A moment bootstrap for the extended Hubbard model on the square lattice at n = 1/2

Spin-½ electrons move on an infinite two-dimensional lattice. The bond vectors, in the lattice basis, are (1,0), (0,1). Each site has four bonds.

  H = Σ_bonds [−t T_ij + V n_i n_j] + Σ_sites U d_i,

with T_ij = Σ_σ (c†_iσ c_jσ + h.c.), n_i = n_i↑ + n_i↓ and d_i = n_i↑ n_i↓. Here t = 1, V = 3 and U = 10. There are n = 1/2 electrons per site, and e is the ground-state energy per site. Which families of operators raise the lower bound on e most?

Bounds on e are rounded outwards (lower ones down, upper ones up), and a tiny safety margin can shift even round values. Gaps and percentages come from the rounded bounds.

For any operators O_a, the matrix ⟨O_a† O_b⟩ is positive semidefinite. The expectation values (moments) of a ground state averaged over the symmetries of H obey this. So the least energy of all symmetric moments that do, and that have the given density, is a lower bound, which a sum of squares certifies. Sites are named by position, so 10 is the site at (1,0). The equation of motion
  [c↑(11), H] = −[c↑(01) + c↑(10) + c↑(12) + c↑(21)] + 10 n↓(11) c↑(11) + 3 [n(01) + n(10) + n(12) + n(21)] c↑(11)
suggests which O to try.

Positive density matrices on single bonds, kept throughout, give e ≥ −2.0001. At that optimum the amplitudes g = ⟨c†_i↑ c_j↑⟩ around a site have Σg² = 4 × 0.250² ≈ 0.250, above Pauli's limit ⟨n↑⟩(1 − ⟨n↑⟩) = 0.250 × 0.750 ≈ 0.188. Operators are taken from windows: those of radius 0 to 2, counted in bonds, around the sites 00 01 02 10 11 hold 5, 14 and 27 sites. Taking as O every c_i and c†_i in the largest window gives −1.3727. That optimum has Σg² = 4 × 0.172² ≈ 0.118. The site is empty, spin up, spin down or doubly occupied with probabilities 0.500, 0.250, 0.250 and 0, for which Cauchy–Schwarz allows 0.250(√0.500 + √0)² ≈ 0.125. Adding b_iσ = (2n_i,−σ − 1)c_iσ gives −1.1715. With windows of radius 0, 1 and 2 this bound is −1.4336, −1.2046 and −1.1715.

Upper bounds come from trial states. Uncorrelated sites, filled at random so as to minimize just the on-site terms, have energy 1.5. A Hartree–Fock state in a quadrupled cell (local spins up to 0.48, hardly any net spin, densities that differ by up to 0.91 on equivalent sites) gives e ≤ −0.2191. Separate strips holding 7/8 of the bonds, in matrix-product states of bond dimension 50, give e ≤ −0.0542. A gap is the distance from a lower bound to −0.2191, relative to the energy 1.5 + 0.2191 = 1.7191 gained over the uncorrelated sites.

Each round now tries every remaining family and keeps the best. One-site operators fill the window of radius 2, and the others that of radius 1, which has 19 bonds. Here a pair i, j is a bond; a triple i, j, k is any three connected sites; l is two bonds from i; ñ_i = n_i − 1; S is the spin. Adjoints and all spin components are included. The 4-site ρ is the density matrix of the sites 00 01 10 11. A ground state also has ⟨[H, O]⟩ = 0, which is tried for number-conserving O of low degree whose equation needs no new moments. Trials above a size limit were skipped. Each entry is the rise of the rounded lower bound, in percent of the distance 0.9524 from −1.1715 to the upper bound, and 0 stands for anything under 0.05.
family | new moments at first | round 1 | round 2 | round 3 | round 4 | round 5
{n_i, n_i², S_i, c†_i c_j} | 194 | 60.3 | 4.0 | 0 | 0.1 | 1.5
{c_i c_i, c_i c_j} | 72 | 13.2 | 0.1 | 0 | 0 | 0
ñ_i c_j | 133 | 63.7 | kept | kept | kept | kept
S_i c_j | 181 | 29.2 | 12.3 | 6.0 | kept | kept
c†_i c_j c_j | 133 | 0 | 6.2 | 3.1 | 3.5 | kept
S_i S_j | 51 | 0 | 0 | 0 | 0 | 0
{c†_i b_j, b†_i b_j} | 427 | 6.3 | 0 | 0 | 0 | not tried
S_i b_j | 181 | 24.7 | 9.4 | 4.0 | 0.7 | not tried
c_i c_j c_k | 408 | 0 | 0 | 0 | 0 | not tried
ñ_i c_l | 267 | 0.4 | 14.1 | kept | kept | kept
S_i c_l | 378 | 1.9 | 2.0 | 1.3 | not tried | not tried
4-site ρ | 162 | 32.1 | 4.8 | 0.4 | 0.2 | 0.2
⟨[H, O]⟩ = 0 | 0 | no equations | no equations | no equations | no equations | 0.2
Once ñ_i c_j is in, the gain from ñ_i c_l grows from 0.4% to 14.1%. Once ñ_i c_j is in, the gain from c†_i c_j c_j grows from 0% to 6.2%. Most of what {n_i, n_i², S_i, c†_i c_j} offered in round 1 is also supplied by ñ_i c_j. Most of what 4-site ρ offered in round 1 is also supplied by ñ_i c_j.

In the ladder each row adds to those above it. The last columns are some uncertified means at one optimum. Sums and limits use their unrounded values.
added | moments | largest matrix | seconds for this solve alone | lower bound | gap | d_i | T_ij | n_i n_j | S_i·S_j | Σg² | its Cauchy–Schwarz limit
bonds only | 10 | 4 | <0.1 | −2.0001 | 104% | 0.000 | 1.000 | 0.000 | 0.000 | 0.250 | 0.125
c_i | 27 | 27 | <0.1 | −1.3727 | 67% | 0.000 | 0.686 | 0.000 | 0.000 | 0.118 | 0.125
b_i | 61 | 54 | 0.1 | −1.1715 | 55% | 0.000 | 0.586 | 0.000 | 0.000 | 0.086 | 0.125
ñ_i c_j | 194 | 92 | 0.5 | −0.5650 | 20% | 0.008 | 0.496 | 0.058 | −0.034 | 0.062 | 0.155
ñ_i c_l | 578 | 148 | 3 | −0.4306 | 12% | 0.004 | 0.427 | 0.063 | −0.033 | 0.045 | 0.148
S_i c_j | 959 | 186 | 7 | −0.3732 | 9.0% | 0.005 | 0.394 | 0.060 | −0.019 | 0.039 | 0.151
c†_i c_j c_j | 1365 | 224 | 13 | −0.3399 | 7.0% | 0.006 | 0.380 | 0.060 | −0.022 | 0.036 | 0.152
{n_i, n_i², S_i, c†_i c_j} | 1533 | 224 | 11 | −0.3254 | 6.2% | 0.008 | 0.382 | 0.060 | −0.024 | 0.036 | 0.156

From the bound −0.3254 after round 5, leaving out c_i costs 0.1069; ñ_i c_j costs 0.0911; b_i costs 0.0800; S_i c_j costs 0.0747; c†_i c_j c_j costs 0.0472; ñ_i c_l costs 0.0243; {n_i, n_i², S_i, c†_i c_j} costs 0.0145.

The gap 0.1063 of the best bound splits among the terms of H by the difference of their uncertified means:
term | coefficient per site | mean in the bound | in the best trial state | part of the gap
d_i | 10 | 0.0080 | 0.0009 | −0.071
T_ij | −2 | 0.3817 | 0.2160 | 0.331
n_i n_j | 6 | 0.0596 | 0.0340 | −0.154

Result: −0.3254 ≤ e ≤ −0.2191, a gap of 6.2%.